A one-dimensional mixture of four Bose gases with contact repulsion

Spinless particles fill an infinite line, with ħ = 1, total density 1 and pair potentials λc δ(x − x′). We bound the ground-state energy per particle, E, at λ = 0.02, 0.1, 1 and 5.

Species | Density | Mass | c with A | c with B | c with C | c with D
A (boson) | 0.3 | 1 | 4 | 2 | 1 | 2
B (boson) | 0.3 | 2 | 2 | 2 | 1 | 2
C (boson) | 0.3 | 5 | 1 | 1 | 4 | 1
D (boson) | 0.1 | 0.5 | 2 | 2 | 1 | 2

Bounds on E and e(γ) are rounded outwards (lower ones down, upper ones up). Gaps come from the printed numbers.

A Lieb–Liniger gas of density n, inverse mass μ and coupling g has the energy density μn³e(γ)/2, with γ = g/(μn). Here e rises from γ at weak coupling to π²/3, and is enclosed from its integral equation, at the unrounded γ. The lowest state of any symmetry is bosonic, so this is a lower bound for any set of species that share μ and g. Split H into such pieces, where the μ's of those that hold a species add to at most its 1/mass, and the g's of those that hold a pair to at most its λc. The pieces' energies add to a lower bound.

λ | Piece | n | μ | g | γ | e(γ) ≥ | Energy
0.02 | ABCD | 1 | 0.12 | 0.02 | 0.167 | 0.13958 | 0.008375
0.02 | ABD | 0.7 | 0.38 | 0.02 | 0.0752 | 0.066804 | 0.004354
0.02 | A | 0.3 | 0.5 | 0.04 | 0.267 | 0.21280 | 0.001436
0.02 | C | 0.3 | 0.08 | 0.06 | 2.50 | 1.2117 | 0.001309
So E ≥ 0.01547.
0.1 | ABCD | 1 | 0.16 | 0.1 | 0.625 | 0.4402 | 0.03522
0.1 | ABD | 0.7 | 0.34 | 0.1 | 0.420 | 0.3159 | 0.01842
0.1 | A | 0.3 | 0.5 | 0.2 | 1.33 | 0.7923 | 0.00535
0.1 | C | 0.3 | 0.04 | 0.3 | 25.0 | 2.823 | 0.00152
So E ≥ 0.0605.
1 | ABCD | 1 | 0.2 | 1 | 5.00 | 1.768 | 0.1768
1 | ABD | 0.7 | 0.3 | 1 | 4.76 | 1.728 | 0.0889
1 | A | 0.3 | 0.5 | 2 | 13.3 | 2.501 | 0.0169
So E ≥ 0.282. Unused coupling: CC 3.
5 | ABCD | 1 | 0.2 | 5 | 25.0 | 2.823 | 0.2823
5 | ABD | 0.7 | 0.3 | 3.6 | 17.1 | 2.646 | 0.1361
5 | AD | 0.4 | 0.45 | 1.4 | 7.78 | 2.124 | 0.0306
5 | A | 0.3 | 0.05 | 10 | 667 | 3.270 | 0.0022
So E ≥ 0.451. Unused coupling: AB 1.4, BB 1.4, BD 1.4, CC 15.

From above, a group of species shares one Lieb–Liniger wavefunction, with μ averaged over its particles and g over its pairs. Groups that overlap are independent, and add the mean field λc n n′ for each two of their species. Separate domains divide the line; n is then the density inside one, and its energy is weighted by its share.

λ | Group | Domain (share) | n | μ | g | γ | e(γ) ≤ | Energy
0.02 | ABD | 1 (1) | 0.7 | 13/14 | 58/1225 | 0.0728 | 0.06485 | 0.010327
0.02 | C | 1 (1) | 0.3 | 0.2 | 0.08 | 1.33 | 0.7925 | 0.002140
Mean field adds 0.004200, so E ≤ 0.01667.
0.1 | ABD | 1 (1) | 0.7 | 13/14 | 58/245 | 0.364 | 0.2795 | 0.04451
0.1 | C | 1 (1) | 0.3 | 0.2 | 0.4 | 6.67 | 2.004 | 0.00541
Mean field adds 0.02100, so E ≤ 0.0710.
1 | A | 1 (0.58) | 15/29 | 1 | 4 | 7.73 | 2.121 | 0.0851
1 | C | 1 (0.58) | 15/29 | 0.2 | 4 | 38.7 | 2.976 | 0.0239
1 | B | 2 (0.3) | 1 | 0.5 | 2 | 4.00 | 1.585 | 0.1189
1 | D | 3 (0.12) | 5/6 | 2 | 2 | 1.20 | 0.7334 | 0.0509
Mean field adds 0.1552, so E ≤ 0.434.
5 | A | 1 (0.37) | 30/37 | 1 | 20 | 24.7 | 2.819 | 0.2780
5 | B | 2 (0.28) | 15/14 | 0.5 | 10 | 18.7 | 2.691 | 0.2317
5 | C | 3 (0.22) | 15/11 | 0.2 | 20 | 73.3 | 3.118 | 0.1739
5 | D | 4 (0.13) | 10/13 | 2 | 10 | 6.50 | 1.984 | 0.1174
So E ≤ 0.801.

Method | λ = 0.02 | λ = 0.1 | λ = 1 | λ = 5
E ≥, pieces of one species (0.03 s per λ) | 0.00661 | 0.0220 | 0.061 | 0.074
E ≥, pieces of up to two species (0.1 s) | 0.01221 | 0.0452 | 0.177 | 0.254
E ≥, pieces of up to three species (0.2 s) | 0.01442 | 0.0557 | 0.253 | 0.398
E ≥, pieces of up to four species (0.2 s) | 0.01547 | 0.0605 | 0.282 | 0.451
E ≤, all independent | 0.01682 | 0.0731 | 0.572 | 2.625
E ≤, one group | 0.01755 | 0.0772 | 0.455 | 0.894
E ≤, all apart | 0.02626 | 0.1060 | 0.482 | 0.801
E ≤, best grouping | 0.01667 | 0.0710 | 0.434 | 0.801
best gap/upper bound | 7.2% | 15% | 35% | 44%